12 to 60 fermions held together by softened gravity

N identical fermions move in the three-dimensional continuum at zero total momentum, with H = Σpᵢ²/2m + Σv(rᵢⱼ) over all pairs and v(r) = −erf(0.25r)/r. Units are ħ = m = 1. They have three spin states. Bound the bottom E of the spectrum when these hold 4 + 4 + 4, 7 + 7 + 6 or 20 + 20 + 20 particles.

Bounds are rounded outwards (lower ones down, upper ones up), with each boson energy in the summary rounded up. Gaps come from the printed numbers.

Pairs. At zero total momentum H is the sum over pairs of ap² + v with a = 2/N (Hall–Post), so an even pair is above that operator's lowest even level, and an odd pair above its lowest odd one (0 if there is none). Even pairs outnumber odd ones by at most Σ(column − row) over the Young diagram whose columns are the spin populations.
Stars. H is also half the sum, over each choice of a central particle, of the others moving independently around it in ap² + v with a = 1/(N − 1) (Lévy-Leblond). They must fill its levels by Pauli's rule. Let Fₙ be the sum of the lowest n states; labels such as 1p count the levels within a partial wave. A spin state with n particles then contributes [(N − n)Fₙ + nFₙ₋₁]/2.
Upper bounds come from determinants of oscillator orbitals, the lowest being exp(−r²/2s), filled in the order x, y, z, xx, xy, xz, yy, …. With Q quanta, their internal kinetic energy is (Q + (3/2)(N − 1))/2s, and their potential energy is a sum of Talmi integrals Iₖ, the means of v in the densities r²ᵏ exp(−r²/2s). As v is concave in r², any tangent α + λr² lies above it, and that solvable problem bounds E from the same side (envelope theory).

N = 4 + 4 + 4. At a = 1/6 the even and odd levels are at least −0.1999 and −0.1533. The diagram gives −6, so at least 36 of the 66 pairs are odd, and E ≥ 30 × (−0.1999) + 36 × (−0.1533) ≥ −11.52. At a = 1/11 the lowest states are at or above −0.2192 (1s) and −0.1816 (1p ×3), so E ≥ 12 F₄ + 6 F₃ = 12 × (−0.7640) + 6 × (−0.5824) ≥ −12.67. The determinant has Q = 9 and ⟨H⟩ = 12.75/s + (93/4)I₀ + (63/2)I₁ + (45/4)I₂. At s = 4.03, I₀, I₁, … ≈ −0.230042, −0.204354, −0.183830, so ⟨H⟩ ≈ 3.1638 − 13.8537 and E ≤ −10.68. The tangent at r = 4.07 has α ≈ −0.2631 and λ ≈ 0.003279, so E ≤ 66α + 25.5√(24λ) ≤ −10.21.

N = 7 + 7 + 6. At a = 1/10 the even and odd levels are at least −0.2164 and −0.1775. The diagram gives −38, so at least 114 of the 190 pairs are odd, and E ≥ 76 × (−0.2164) + 114 × (−0.1775) ≥ −36.69. At a = 1/19 the lowest states are at or above −0.2331 (1s), −0.2029 (1p ×3), −0.1777 (2s) and −0.1749 (1d ×5), so E ≥ 13 F₇ + 14 F₆ + 3 F₅ = 13 × (−1.3693) + 14 × (−1.1944) + 3 × (−1.0195) ≥ −37.59. The determinant has Q = 25 and ⟨H⟩ = 26.75/s + (3119/64)I₀ + (1403/16)I₁ + (353/32)I₂ + (479/16)I₃ + (807/64)I₄. At s = 3.04, I₀, I₁, … ≈ −0.2401, −0.2181, −0.1997, −0.1842, −0.1711, so ⟨H⟩ ≈ 8.80 − 40.70 and E ≤ −31.90. The tangent at r = 3.9 has α ≈ −0.2655 and λ ≈ 0.003429, so E ≤ 190α + 53.5√(40λ) ≤ −30.63.

N = 20 + 20 + 20. At a = 1/30 the even and odd levels are at least −0.2425 and −0.2177. The diagram gives −510, so at least 1140 of the 1770 pairs are odd, and E ≥ 630 × (−0.2425) + 1140 × (−0.2177) ≥ −401.0. At a = 1/59 the lowest states are at or above −0.2534 (1s), −0.2350 (1p ×3), −0.2183 (2s), −0.2173 (1d ×5), −0.2019 (2p ×3) and −0.2003 (1f ×7), so E ≥ 60 F₂₀ + 30 F₁₉ = 60 × (−4.2710) + 30 × (−4.0707) ≥ −378.4. The determinant has Q = 135 and ⟨H⟩ = 111.75/s + ⟨V⟩. At s = 1.59, ⟨H⟩ ≈ 70.3 − 405.6 and E ≤ −335.3. The tangent at r = 3.32 has α ≈ −0.27233 and λ ≈ 0.0039522, so E ≤ 1770α + 223.5√(120λ) ≤ −328.1.

Summary. The first bound puts every pair in the even level. The gap is between the best lower bound and the upper one, relative to the size of the lower bound.
N | no Pauli rule | parity | stars | upper bound | gap
4 + 4 + 4 | −13.20 | −11.52 | −12.67 | −10.68 | 7.3% (parity)
7 + 7 + 6 | −41.12 | −36.69 | −37.59 | −31.90 | 13% (parity)
20 + 20 + 20 | −429.3 | −401.0 | −378.4 | −335.3 | 11% (stars)
Subtracting the energy of a Gaussian state of as many bosons proves that antisymmetry costs at least −11.52 + 13.17 = 1.65 for N = 12, −36.69 + 41.08 = 4.39 for N = 20 and −378.4 + 429.0 = 50.6 for N = 60.